Partition function of an Ising antiferromagnet on an antiprism over a 7-gon

Spins σ = ±1 on sites a to n have H = −ΣJσσ′ over 28 bonds.
J = −1: ab, ac, am, an, bc, bd, bn, cd, ce, de, df, ef, eg, fg, fh, gh, gi, hi, hj, ij, ik, jk, jl, kl, km, lm, ln, mn
Bound ln Z at kT = 1.

Bounds are rounded outwards (lower ones down, upper ones up), and the gaps between them come from the printed numbers.

As a trial state, keep only the tree ac, am, bd, bn, ce, df, eg, fh, gi, hj, ik, jl, lm. Correlations multiply along it, with t = tanh(1) = 0.7616, so the other bonds' J⟨σσ⟩ are: ab via mljhfd, t⁷; an via mljhfdb, −t⁸; bc via dfhjlma, −t⁸; cd via amljhf, t⁷; de via fhjlmac, −t⁸; ef via camljh, t⁷; fg via hjlmace, −t⁸; gh via ecamlj, t⁷; hi via jlmaceg, −t⁸; ij via gecaml, t⁷; jk via lmacegi, −t⁸; kl via igecam, t⁷; km via igeca, −t⁶; ln via jhfdb, −t⁶; mn via ljhfdb, t⁷. Gibbs–Bogoliubov adds (−2t⁶ + 7t⁷ − 6t⁸)/T to 14 ln 2 + 13 ln cosh(1), so ln Z ≥ 15.314. Retuning the tree's correlations gives 15.390, with lm moving most, to −0.91.

If a random tree contains each bond with probability ρ, then H is the mean of tree models with couplings J/ρ, and convexity bounds ln Z from above. With the three trees
ab, am, an, bc, cd, de, ef, fg, gi, hi, ij, km, lm
ab, ac, an, cd, ce, eg, fh, hj, ik, jl, kl, ln, mn
am, bc, bd, bn, de, df, gh, gi, ik, jk, jl, lm, ln
equally likely, ln Z ≤ 14 ln 2 + (22/3) ln cosh(3/2) + (17/3) ln cosh(3) ≤ 29.064. Over all 1,989,806 spanning trees, ρ is the effective resistance: about 0.43 on ab, an, bc, cd, de, ef, fg, gh, hi, ij, jk, kl, lm, mn; about 0.50 on ac, am, bd, bn, ce, df, eg, fh, gi, hj, ik, jl, km, ln. The unrounded values give 28.875.

Any n sites can hold Σρ ≤ n − 1, and within that limit the best ρ evens out |J|/ρ. The densest part is the whole graph, with Σ|J| = 28 for 13 tree bonds. So ln Z ≤ 14 ln 2 + 13 ln cosh(28/13) ≤ 28.868, whatever the signs.

Splitting Z by the relative signs of some spins merges them into one, which feels the sum of their fields. Each line bounds one branch's ln Z with its own best ρ, after any constant ΣJσσ′/T among the merged spins.
a = b: field −2c − d − m − 2n; −1 + 13 ln 2 + 12 ln cosh(9/4) ≤ 26.826
a = −b: field d − m; 1 + 13 ln 2 + 12 ln cosh(23/12) ≤ 24.951
a = b = c: field −2d − e − m − 2n; −3 + 12 ln 2 + 11 ln cosh(25/11) ≤ 22.8094
a = b = −c: field e − m − 2n; 1 + 12 ln 2 + 10 ln cosh(21/10) + ln cosh(2) ≤ 24.8602
a = −b = c: field −e − m; 1 + 12 ln 2 + 11 ln cosh(21/11) ≤ 22.9322
a = −b = −c: field 2d + e − m; 1 + 12 ln 2 + 10 ln cosh(21/10) + ln cosh(2) ≤ 24.8602
a = b = c = d: field −2e − f − m − 2n; −5 + 11 ln 2 + 10 ln cosh(23/10) ≤ 18.7932
a = b = c = −d: field f − m − 2n; −1 + 11 ln 2 + 9 ln cosh(19/9) + ln cosh(2) ≤ 20.8424
a = b = −c = d: field −f − m − 2n; 1 + 11 ln 2 + 9 ln cosh(19/9) + ln cosh(2) ≤ 22.8424
a = b = −c = −d: field 2e + f − m − 2n; 1 + 11 ln 2 + 10 ln cosh(23/10) ≤ 24.7932
a = −b = c = d: field −2e − f − m; 1 + 11 ln 2 + 9 ln cosh(19/9) + ln cosh(2) ≤ 22.8424
a = −b = c = −d: field f − m; 1 + 11 ln 2 + 10 ln cosh(19/10) ≤ 20.9144
a = −b = −c = d: field −f − m; 3 + 11 ln 2 + 10 ln cosh(19/10) ≤ 22.9144
a = −b = −c = −d: field 2e + f − m; −1 + 11 ln 2 + 9 ln cosh(19/9) + ln cosh(2) ≤ 20.8424
The table sums Z over these branches and those of further splits, giving each its own retuned tree for the lower bound. The spins are picked greedily for the upper bound, in an untimed search. Gaps are relative to ln Z − 14 ln 2, which by enumeration is 7.164.
spins merged | ln Z ≥ | ln Z ≤ | gap | time
ab | 15.727 | 26.969 | 157% | 0.2 s
abc | 15.786 | 25.682 | 138% | 0.3 s
abcd | 15.959 | 25.198 | 129% | 0.5 s
abcde | 16.072 | 24.174 | 113% | 0.9 s
abcdef | 16.247 | 23.499 | 101% | 2 s
abcdefg | 16.354 | 22.592 | 87% | 3 s
abcdefgh | 16.456 | 21.838 | 75% | 5 s

Of 14 rings of 3 bonds, all are frustrated; of 14 rings of 4 bonds, none is frustrated. Enumeration gives the levels −12 (×98), −8 (×1666), −4 (×4592), 0 (×4818), … and ln Z = 16.868. Bethe's choice ρ = 1 gives 21.850, which the bounds already show to be too high. At other temperatures, without branching, ln Z is bounded as follows.
T | tree ≥ | exact | reweighted ≤
4 | 10.10 | 10.40 | 11.51
2 | 11.26 | 12.04 | 16.13
1/2 | 26.40 | 28.59 | 56.70
1/4 | 50.08 | 52.58 | 112.70